A ground-state bootstrap for the ANNNI chain

Each site n ∈ ℤ has a spin ½, with Pauli matrices Xₙ, Yₙ, Zₙ, and

H = Σₙ [−XₙXₙ₊₁ + 0.5 XₙXₙ₊₂ − 2 Zₙ].

Without a trial state, bound ⟨XₙXₙ₊₂⟩ and the energy per site, e, in every translation-invariant ground state.

Bounds are rounded outwards (lower ones down, upper ones up). Widths and percentages come from the printed bounds.

A ground state is stationary and no local operator A can lower its energy, so ⟨[H, A]⟩ = 0 and ⟨A†[H, A]⟩ ≥ 0. Here

[H, Xₙ] = 2i(−2Yₙ),
[H, Yₙ] = 2i(2Xₙ − Xₙ₋₁Zₙ − ZₙXₙ₊₁ + 0.5Xₙ₋₂Zₙ + 0.5ZₙXₙ₊₂),
[H, Zₙ] = 2i(Xₙ₋₁Yₙ + YₙXₙ₊₁ − 0.5Xₙ₋₂Yₙ − 0.5YₙXₙ₊₂).

A semidefinite program over locally translation-invariant density matrices on four spins gives only ⟨XₙXₙ₊₂⟩ ≥ −1. Each line adds one equation, or the real part of one inequality, rescaled and with its strings translated to the origin. It was picked for its gain and brevity, from up to 12 violated ones tried at that step. Its value at the previous optimum and the program's new bound follow. Any last steps that gained almost nothing are left out.
- A = X₁ + iY₁: ⟨4Z₁ + 2X₁X₂ − X₁X₃⟩ ≥ 4 (was 1.00), and now ⟨XₙXₙ₊₂⟩ ≥ −0.500.

Starting afresh from ⟨XₙXₙ₊₂⟩ ≤ 1:
- A = Z₁X₂ + iZ₁Y₂: ⟨4Z₁ + 4X₁X₂ − 3X₁X₃ − 2X₁X₂Z₃ + X₁Z₂X₃ + X₁X₃Z₄⟩ ≥ 4 (was −3.00), and now ⟨XₙXₙ₊₂⟩ ≤ 0.245.
- A = 2X₁ + 2iY₁ + iZ₁Y₂: ⟨16Z₁ + 6X₁X₂ − 4Y₁Y₂ − 6X₁X₃ − X₁X₂Z₃ + 2X₁Z₂X₃ − X₁Z₂X₄⟩ ≥ 16 (was 15.57), and now ⟨XₙXₙ₊₂⟩ ≤ 0.198.

Starting afresh from e ≤ 2.308:
- A = Z₁ − 2X₁X₂ − 2iY₁X₂: ⟨34Z₁ + 16X₁X₂ − 4Y₁Y₂ − 16Z₁Z₂ − 9X₁X₃ + 2X₁X₄ + 2X₁Z₂X₃ − Z₁X₂X₃ − X₁Z₃X₄⟩ ≥ 20 (was −53.75), and now e ≤ −0.372.
- A = 2X₂ + iY₂ + iZ₁Y₂: ⟨4Z₁ + 4X₁X₂ + 4Z₁Z₂ − 3X₁X₃ − X₁Z₂X₃ + 2Z₁X₂X₃ − Z₁X₂X₄⟩ ≥ 8 (was −1.75), and now e ≤ −1.615.
- A = X₁ + iY₁: ⟨4Z₁ + 2X₁X₂ − X₁X₃⟩ ≥ 4 (was 3.23), and now e ≤ −1.999.

The state may be averaged over complex conjugation and over the Pauli strings that commute with H, which settles many equations. With the remaining ones that fit the window (for single strings A within it), and the inequalities of all A on k adjacent spins, the bounds are as follows. Widths are those of e, relative to the estimate |e| ≈ 2.12088 from the trial state below.

spins | k | equations | ⟨XₙXₙ₊₂⟩ | e | width / |e| | time
3 | 1 | 0 | −0.517 to 0.295 | −2.195 to −1.999 | 9.2% | 0.08 s
4 | 2 | 2 | −0.279 to 0.097 | −2.130 to −2.061 | 3.3% | 0.1 s
5 | 3 | 14 | −0.137 to −0.016 | −2.130 to −2.106 | 1.1% | 0.7 s
6 | 3 | 68 | −0.086 to −0.053 | −2.1231 to −2.107 | 0.76% | 9 s

A matrix-product state of bond dimension 16 has ⟨XₙXₙ₊₂⟩ = −0.0681 and proves e ≤ −2.12088. On six spins:

conditions | ⟨XₙXₙ₊₂⟩
equations only | −0.755 to 0.697
equations, k = 1 | −0.156 to 0.028
equations, k = 2 | −0.105 to −0.031
equations, k = 3 | −0.086 to −0.053
e ≤ −2.12088 only | −0.110 to −0.038
equations, k = 3, e ≤ −2.12088 | −0.080 to −0.062

The interval from commutators, of width 0.033, is 2.2 times narrower than the one from the trial energy, of width 0.072. On six spins positivity alone gives e ≥ −2.1231, and commutators add nothing to these digits. Without a trial state, the best bounds are −0.086 ≤ ⟨XₙXₙ₊₂⟩ ≤ −0.053 and −2.1231 ≤ e ≤ −2.107. They come from the first table's row for six spins. The programs' certificates are not printed.